Building the Kantorovich potential of four electrons on 8 sites of a square lattice

A finite lattice model has four electrons, at most one per site. The sites are A (0,0), B (0,1), C (1,1), D (2,1), E (3,1), F (0,2), G (2,3), H (2,4):

  A
  B C D E
  F
      G
      H

The Coulomb pair energy 120/r is rounded to w = 120, 85, 60, 54, 42, 40, 38, 33, 27 at squared distances r² = 1, 2, 4, 5, 8, 9, 10, 13, 20. The mean occupations are ρ = A 0.3, B 0.7, C 0.5, D 0.6, E 0.2, F 0.5, G 0.6, H 0.6. A plan is a mixture of configurations (lists of occupied sites) with these means, and V is the least mean repulsion of any plan. No quantum state with these occupations has less.

The pair energies are
    B   C   D   E   F  G   H
A 120  85  54  38  60 33  27
B     120  60  40 120 42  33
C         120  60  85 54  38
D             120  54 60  40
E                  38 54  38
F                     54  42
G                        120

Given any potential u on the sites, call a configuration's repulsion minus its sum of u its net energy. If c is the lowest of the 70 net energies, averaging gives V ≥ c + Σ u_i ρ_i. Start from the Hartree potential Σ_{j≠i} w_ij ρ_j, rounded: u = A 233, B 245, C 291, D 229, E 216, F 242, G 212, H 175. The lowest is ACEH, with c = 286 − 233 − 291 − 216 − 175 = −629, so V ≥ −629 + 920.7 = 291.7.

If every lowest configuration has at most k electrons in a set S, but ρ(S) > k, raising u on S by δ gains δ(ρ(S) − k), until a fuller configuration ties. Each step scans many sets for an S with a large gain. It lists the configurations that are lowest, then one that ties with them soonest and its present net energy.
1. S = BDGH has ρ = 2.5 but gets 1 from ACEH. ADFH has 2 there, at 277 − 233 − 229 − 242 − 175 = −602, so δ = 27. Now u = (233, 272, 291, 256, 216, 242, 239, 202), c = −656, V ≥ 332.2.
2. S = BCDFGH has ρ = 3.5 but gets at most 3 from ACEH, ADFH. BDFH has 4 there, at 349 − 272 − 256 − 242 − 202 = −623, so δ = 33. Now u = (233, 305, 324, 289, 216, 275, 272, 235), c = −755, V ≥ 348.7.
3. S = ABCFGH has ρ = 3.2 but gets 3 from ADFH, BDFH. ACFG has 4 there, at 371 − 233 − 324 − 275 − 272 = −733, so δ = 22. Now u = (255, 327, 346, 289, 216, 297, 294, 257), c = −821, V ≥ 353.1.
4. S = BCDEG has ρ = 2.6 but gets at most 2 from ACFG, ADFH, BDFH. BCEG has 4 there, at 370 − 327 − 346 − 216 − 294 = −813, so δ = 8/2 = 4. Now u = (255, 331, 350, 293, 220, 297, 298, 257), c = −829, V ≥ 355.5.
5. S = CD has ρ = 1.1 but gets 1 from ACFG, BCEG, BCEH, BCGH, BDFG, BDFH. BCDH has 2 there, at 411 − 331 − 350 − 293 − 257 = −820, so δ = 9. Now u = (255, 331, 359, 302, 220, 297, 298, 257), c = −838, V ≥ 356.4.
6. S = ADEGH has ρ = 2.3 but gets 2 from ACFG, BCDH, BCEG, BCEH, BCGH, BDFG, BDFH. ADFG has 3 there, at 315 − 255 − 302 − 297 − 298 = −837, so δ = 1. Now u = (256, 331, 359, 303, 221, 297, 299, 258), c = −840, V ≥ 356.7.

The lowest configurations can now be mixed into ρ, and such a plan attains the bound:
probability | configuration | repulsion | sum of u
0.3 | ADFG | 54 + 60 + 33 + 54 + 60 + 54 = 315 | 1155
0.2 | BCGH | 120 + 42 + 33 + 54 + 38 + 120 = 407 | 1247
0.2 | BDFH | 60 + 120 + 33 + 54 + 40 + 42 = 349 | 1189
0.1 | BCDH | 120 + 60 + 33 + 120 + 38 + 40 = 411 | 1251
0.1 | BCEG | 120 + 40 + 42 + 60 + 54 + 54 = 370 | 1210
0.1 | BCEH | 120 + 40 + 33 + 60 + 38 + 38 = 329 | 1169
Hence V = 0.3·315 + 0.2·407 + 0.2·349 + 0.1·411 + 0.1·370 + 0.1·329 = 356.7, which is 103.64 below the mean field, Σ_{i<j} w_ij ρ_i ρ_j = 460.34. Relative to that 103.64, the gap was 63% initially, 24% after step 1, 3.5% after step 3 and 0.29% after step 5.